Cluster expansion of a lattice gas on the hexagonal lattice of chains: how to share the energy among clusters

The infinite hexagonal lattice of chains consists of the integer points (x, y, z), with metric R² = 3x² + 3xy + 3y² + 2z². Each site has an occupation n = 0 or 1, and H = Σ V nᵢnⱼ + Σ W nᵢnⱼnₖ + Σ Y nᵢnⱼnₖnₗ − Σ μ nᵢ, counting each pair once, with couplings labelled by symmetry class. W acts on every image of the equilateral triangle (0,0,0), (1,0,0), (0,1,0) (2 per site). Y acts on every image of the rectangle (0,0,0), (1,0,0), (0,0,1), (1,0,1) (3 per site).

class | R² | example | pairs per site
1 | 2 | (0,0,0) to (0,0,1) | 1
2 | 3 | (0,0,0) to (1,0,0) | 3
3 | 5 | (0,0,0) to (1,0,1) | 6

Bound the ground-state energy per site, E₀, for (V₁, V₂, V₃, W, Y, μ) = (3, 2, 1, 1, −1, 6), (4, 2, 1, 1, −1, 16) and (−3, 2, 2, 1, 1, 35).

With spatial averages θ = ⟨n⟩, P = ⟨nᵢnⱼ⟩, T = ⟨nᵢnⱼnₖ⟩ and U = ⟨nᵢnⱼnₖnₗ⟩, the energy per site is E = V₁P₁ + 3V₂P₂ + 6V₃P₃ + 2WT + 3YU − μθ. If a cluster's energy ε averages to E over its symmetry images, then E₀ ≥ min ε. Equal shares divide each coefficient by the number of such terms in the cluster. Optimized shares, from a linear program, move weight between terms that are congruent under the lattice's symmetries. Consistent marginals also allow differences of congruent products that are not in H, which average to zero too. Every bound is checked exactly on all states. The clusters need not be nested, and a site's letter also stands for its value.

sites | cluster | terms in θ, P₁, P₂, P₃, T, U | states up to symmetry
6 | a (0,0,0), b (1,0,0), c (0,1,0), d (0,0,1), e (1,0,1), f (0,1,1) | 6, 3, 6, 6, 2, 3 | 13
8 | a (0,0,0), b (1,0,0), c (0,1,0), d (1,1,0), e (0,0,1), f (1,0,1), g (0,1,1), k (1,1,1) | 8, 4, 10, 10, 4, 5 | 58
10 | a (0,0,0), b (1,0,0), c (0,1,0), d (1,1,0), e (0,0,1), f (1,0,1), g (0,1,1), k (1,1,1), l (1,0,2), m (0,1,2) | 10, 6, 11, 16, 4, 6 | 360
14 | a (1,0,0), b (2,0,0), c (0,1,0), d (1,1,0), e (2,1,0), f (0,2,0), g (1,2,0), k (1,0,1), l (2,0,1), m (0,1,1), o (1,1,1), p (2,1,1), r (0,2,1), s (1,2,1) | 14, 7, 24, 24, 12, 12 | 904

The 6-site cluster can be checked by hand. The table below lists its states up to symmetry, with their sums of the terms in θ, P₁, P₂, P₃, T, U, and their energies.
For (3, 2, 1, 1, −1, 6), equal shares for (θ, P₁, P₂, P₃, T, U) are (−1, 1, 1, 1, 1, −1), which gives ε₁ ≥ −1.
For (4, 2, 1, 1, −1, 16), equal shares are (−8/3, 4/3, 1, 1, 1, −1), which gives ε₂ ≥ −5.
For (−3, 2, 2, 1, 1, 35), equal shares are (−35/6, −1, 1, 2, 1, 1), which gives ε₃ ≥ −55/3.

abcdef | sums of its terms | ε₁ | 3ε₂ | 6ε₃
000000 | 0, 0, 0, 0, 0, 0 | 0 | 0 | 0
000001 | 1, 0, 0, 0, 0, 0 | −1 | −8 | −35
000011 | 2, 0, 1, 0, 0, 0 | −1 | −13 | −64
000111 | 3, 0, 3, 0, 1, 0 | 1 | −12 | −81
001001 | 2, 1, 0, 0, 0, 0 | −1 | −12 | −76
001010 | 2, 0, 0, 1, 0, 0 | −1 | −13 | −58
001011 | 3, 1, 1, 1, 0, 0 | 0 | −14 | −93
001110 | 3, 0, 1, 2, 0, 0 | 0 | −15 | −75
001111 | 4, 1, 3, 2, 1, 0 | 3 | −10 | −98
011011 | 4, 2, 2, 2, 0, 1 | 1 | −15 | −110
011101 | 4, 1, 2, 3, 0, 0 | 2 | −13 | −98
011111 | 5, 2, 4, 4, 1, 1 | 5 | −8 | −103
111111 | 6, 3, 6, 6, 2, 3 | 8 | −3 | −90

For (3, 2, 1, 1, −1, 6), take particles only where x − y − z ≡ 0 mod 3 (3-site cell, space group R-3m). Its moments (θ, P₁, P₂, P₃, T, U) are (1/3, 0, 0, 1/6, 0, 0), so E₀ ≤ −1. The table gives a lowest state of each cluster under equal shares, and its lower bounds. Gaps, in brackets, are relative to the ordering energy (a uniformly random configuration’s energy minus this one’s), 13/16 + 1 = 29/16. Consistent marginals gain nothing over optimized shares on these clusters. An entry “same” repeats the bound to its left.

sites | lowest state | equal | optimized
6 | 000001 | −1 | same
8 | 00001001 | −3/2 (28%) | −1
10 | 1001000011 | −102/55 (47%) | −1
14 | 00000000110001 | −9/7 (16%) | −1

So E₀ = −1. On 8 sites equal shares pick 00001001, which, averaged over the cluster's symmetries, gives ⟨b⟩ = 0 but ⟨a⟩ = 1/2, although these are congruent.

For (4, 2, 1, 1, −1, 16), take particles only where y + z ≡ 0 mod 2 (2-site cell, space group Immm). Its moments are (1/2, 0, 1/6, 1/3, 0, 0), so E₀ ≤ −5. Gaps, in brackets, are relative to the ordering energy, −63/16 + 5 = 17/16. Consistent marginals gain nothing over optimized shares on these clusters.

sites | lowest state | equal | optimized
6 | 001110 | −5 | same
8 | 10011001 | −6 (94%) | −5
10 | 1011000011 | −70/11 (128%) | −5
14 | 11101111110111 | −81/14 (74%) | −5

So E₀ = −5.

For (−3, 2, 2, 1, 1, 35), take vacancies only where x − y ≡ 0 mod 3 (3-site cell, space group P6/mmm). Its moments are (2/3, 2/3, 1/3, 1/3, 0, 1/3), so E₀ ≤ −55/3. Gaps, in brackets, are relative to the ordering energy, −213/16 + 55/3 = 241/48. Consistent marginals gain nothing over optimized shares on these clusters.

sites | lowest state | equal | optimized
6 | 011011 | −55/3 | same
8 | 10111011 | −201/10 (35%) | −55/3
10 | 1011101111 | −859/44 (24%) | −55/3
14 | 11101111110111 | −309/14 (74%) | −55/3

So E₀ = −55/3.

The linear programs for the two largest clusters took 0.2 s on 10 sites and 0.4 s on 14 sites.